Casimir bounds for Fe₁₂ as a ring of 12 with third-neighbour bonds

All 12 sites are Fe³⁺ (s = 5/2). H = Σ J Sᵢ·Sⱼ over 24 bonds (model values, cm⁻¹):
J = 40 on 1–4, 1–10, 2–5, 2–11, 3–6, 3–12, 4–7, 5–8, 6–9, 7–10, 8–11, 9–12
J = 30 on 1–2, 1–12, 2–3, 3–4, 4–5, 5–6, 6–7, 7–8, 8–9, 9–10, 10–11, 11–12
Bound E₀, the lowest of its 2.2×10⁹ energies, by splitting H into solvable pieces.

Bounds, including those in the coupled state's steps, are rounded outwards (lower ones down, upper ones up). Gaps, the slack and its shares come from the printed numbers.

If H is a sum of pieces, E₀ is at least the sum of their lowest eigenvalues. S(A) sums the spins on the sites A, so S(A)² = Σ s(s+1) + 2Σ Sᵢ·Sⱼ. Two such spins of sizes a and b, coupled to c (written a ⊗ b → c), have S(A)·S(B) = [c(c+1) − a(a+1) − b(b+1)]/2. Images are under the 24 symmetries generated by (2 12)(3 11)(4 10)(5 9)(6 8) and (1 2 3 4 5 6 7 8 9 10 11 12).

Minimizing each bond, E₀ ≥ −12×30×(5/2)×(5/2 + 1) − 12×40×(5/2)×(5/2 + 1) = −7350. That would need S₁·S(2,4,10,12) = −4×8.75 = −35, below its minimum −27.5.

A star is a site with some of its neighbours. A linear program shares the couplings among stars:
  10 S₁·S(2,4,10,12) ≥ −10×(5/2)×(10 + 1) = −275 [12 images]
  5 S₁·S(2,4,10) ≥ −5×(5/2)×(15/2 + 1) = −106.25 [24 images]
Pairs in several pieces get their full J: 2×10 + 2×5 = 30 on 1–2; 2×10 + 4×5 = 40 on 1–4 (and pairs equivalent by symmetry). So E₀ ≥ −12×275 − 24×106.25 = −5850. Bicliques such as S(1,3)·S(2,4,12) gain nothing.

Any state's mean energy bounds E₀ from above. A collinear state with 2, 4, 6, 8, 10, 12 down satisfies every bond and gives −12×250 − 12×187.5 = −5250. In a coupled state Sᵢ acts as gᵢS(A) (projection theorem), with g = 1 at first. Joining A to B adds the energy K times the product S(A)·S(B), where K = Σ J gᵢgⱼ over the bonds between them:
  Align S(1,3,9,11) to 10: g = 1/4.
  Align S(4,6,8,10) to 10: g = 1/4.
  S(1,3,9,11) with S₁₂, 10 ⊗ 5/2 → 15/2: product (63.75 − 110 − 8.75)/2 = −27.5, K = 2×30×(1/4) + 2×40×(1/4) = 35, energy −962.5; g scales by (110 − 27.5)/63.75 = 22/17 and −5/17.
  S(1,3,9,11,12) with S₅, 15/2 ⊗ 5/2 → 10: product (110 − 63.75 − 8.75)/2 = 18.75, K = 0, energy 0; g scales by (63.75 + 18.75)/110 = 3/4 and 1/4.
  S(1,3,5,9,11,12) with S₂, 10 ⊗ 5/2 → 15/2: product (63.75 − 110 − 8.75)/2 = −27.5, K = 2×30×(33/136) + 40×(1/4) + 40×(33/136) = 1165/34, energy −64075/68; g scales by (110 − 27.5)/63.75 = 22/17 and −5/17.
  S(1,2,3,5,9,11,12) with S₇, 15/2 ⊗ 5/2 → 10: product (110 − 63.75 − 8.75)/2 = 18.75, K = 0, energy 0; g scales by (63.75 + 18.75)/110 = 3/4 and 1/4.
  S(1,2,3,5,7,9,11,12) with S(4,6,8,10), 10 ⊗ 10 → 0: product (0 − 110 − 110)/2 = −110, K = 5×40×(1089/4624)×(1/4) + 4×30×(1089/4624)×(1/4) + 2×30×(33/136)×(1/4) + 40×(33/136)×(1/4) + 2×40×(1/4)×(1/4) + 2×30×(1/4)×(1/4) > 33.65700, energy < −3702.27.
So E₀ ≤ −962.5 − 64075/68 − 3702.27 < −5607.0, with S = 0.

method | certified E₀ | relative gap to −5699.8
24 bonds | ≥ −7350.0 | 29%
+ 132 stars | ≥ −5850.0 | 2.6%
+ 39 bicliques | ≥ −5850.0 | 2.6%
+ mixtures of S(A)², S(B)², S(A)·S(B) on pairs, ≤ 6 connected sites, stars or bicliques (<0.1 s) | ≥ −5850.0 | 2.6%
SDP, ⟨O†O⟩ ≥ 0 for O linear in the spins (6 moments, <0.1 s) | ≥ −7350.1 | 29%
SDP, O quadratic (126 moments, 0.3 s) | ≥ −5703.7 | 0.068%
collinear | ≤ −5250.0 | 7.9%
coupled | ≤ −5607.0 | 1.6%
matrix-product state (80 multiplets kept, S = 0, 3 s) | ≤ −5699.8 | 0

Uncertified ⟨Sᵢ·Sⱼ⟩, averaged over images, in the matrix-product state (coupled state in brackets): −6.67 (−6.67) on 1–2, −6.87 (−6.68) on 1–4. The last split's slack, −5699.8 + 5850 = 150.2, divides among its pieces by how far their means in that state (from unrounded correlations) exceed their minima:
piece | mean | minimum | share with images
5 S₁·S(2,4,10) | −102.08 | −106.25 | 67%
10 S₁·S(2,4,10,12) | −270.83 | −275 | 33%